Random pinning in a harmonic triangular tube: the zero-point energy

Atoms of mass 1 on the infinite triangular tube (three legs, joined by a triangle of rungs at every step) have one displacement x each. A site has 2 leg bonds and 2 rung bonds. A bond costs ½K(x_i − x_j)², with K = 1 (leg) and 2 (rung), and each site has a tether x². Independently, with probability 1/2, each tether is removed.
Bound the quantum ground-state energy per atom, e, with ħ = 1.

Bounds and ranges, including those in percent, are rounded outwards (lower ends down, upper ends up). Gaps and other percentages come from the printed bounds.

Let ξ = 1 or 0 be the factor on a tether's stiffness, so that ξ_k = ⟨ξᵏ⟩ = 1/2 for every k ≥ 1. With D the force-constant matrix in mass-weighted coordinates, e = ½ tr √D per atom. This is 1.379213 to 1.379214 if every ξ = 1, and 1.151252 to 1.151291 if every ξ = 0. It is jointly concave in the ξ's and, as a trace norm, jointly convex in their square roots. By Jensen's inequality, the uniform crystal with ξ = 1/2 gives e ≤ 1.2765, and that with ξ = 1/4 = ⟨√ξ⟩² gives e ≥ 1.2190. Raising one ξ lowers D^(−1/2), and with it the slope of e in any other, so e is also concave in the probability. Two pure domains thus give e ≥ 1/2 × 1.379213 + 1/2 × 1.151252 ≥ 1.2652.

At most μ₀ = 1 mode per atom can have ω > 0. The moments μ_k = tr Dᵏ per atom are sums over closed walks on the atoms. Staying has the weight (6 + 2ξ)/m, and stepping along a bond −K/m. Using one tether j times brings a factor ξ_j:
μ₁ = 6 + 2ξ₁ = 7
μ₂ = 46 + 24ξ₁ + 4ξ₂ = 60
μ₃ = 380 + 276ξ₁ + 72ξ₂ + 8ξ₃ = 558
μ₄ = 3270 + 3040ξ₁ + 1024ξ₂ + 80ξ₁² + 192ξ₃ + 16ξ₄ = 5426

Now 2e sums ω over the modes, and μ_k sums ω²ᵏ. By Hölder's inequality, e ≤ ½√(μ₀μ₁) ≤ 1.3229 and e ≥ ½√(μ₁³/μ₂) ≥ 1.1954. Polynomials that are nonnegative for ω ≥ 0 and have no odd power beyond ω, summed over the modes, do better:
(ω − 2)²(ω − 3)²(ω² + 10ω + 31) = ω⁶ − 32ω⁴ + 583ω² − 1500ω + 1116 ≥ 0, so 3000e ≤ 1116μ₀ + 583μ₁ − 32μ₂ + μ₃, or e ≤ 1.2784.
ω(ω − 2)²(ω − 3)²(31ω³ + 310ω² + 1111ω + 1500) = 31ω⁸ − 842ω⁶ + 8623ω⁴ − 50004ω² + 54000ω ≥ 0, so 108000e ≥ 50004μ₁ − 8623μ₂ + 842μ₃ − 31μ₄, or e ≥ 1.2433.

Such polynomials with n double roots need the moments up to μ_2n, and the best roots are Gauss nodes. The moments are exact, from an expansion in the fluctuations of ξ with the listed number of terms.
n | μ_2n/μ_(2n−1) | terms | e ≥ | e ≤ | gap/upper bound | seconds from n − 1 to n
2 | 9.72 | 20 | 1.2503 | 1.2771 | 2.1% | 0.001
3 | 10.2 | 58 | 1.2639 | 1.2720 | 0.64% | 0.002
4 | 10.5 | 158 | 1.26800 | 1.27094 | 0.23% | 0.002
5 | 10.7 | 409 | 1.26960 | 1.27070 | 0.087% | 0.002
6 | 10.9 | 1025 | 1.27013 | 1.27062 | 0.039% | 0.004
8 | 11.1 | 5948 | 1.270481 | 1.270578 | 0.0076% | 0.02
10 | 11.2 | 32347 | 1.270549 | 1.270572 | 0.0018% | 0.1
12 | 11.3 | 168426 | 1.270564 | 1.270571 | 0.00055% | 0.8
In all, 1.270564 ≤ e ≤ 1.270571.

The random mixture lies 0.419% to 0.422% above two pure domains. At other probabilities, with n = 14:
probability | μ₁ | μ₂ | e ≥ | e ≤ | excess over domains
0.1 | 7.8 | 71.2 | 1.357889 | 1.357890 | 0.108% to 0.109%
0.25 | 7.5 | 67 | 1.325567 | 1.325568 | 0.252% to 0.254%
0.75 | 6.5 | 53 | 1.213440 | 1.213475 | 0.427% to 0.434%
0.9 | 6.2 | 48.8 | 1.177173 | 1.177395 | 0.26% to 0.29%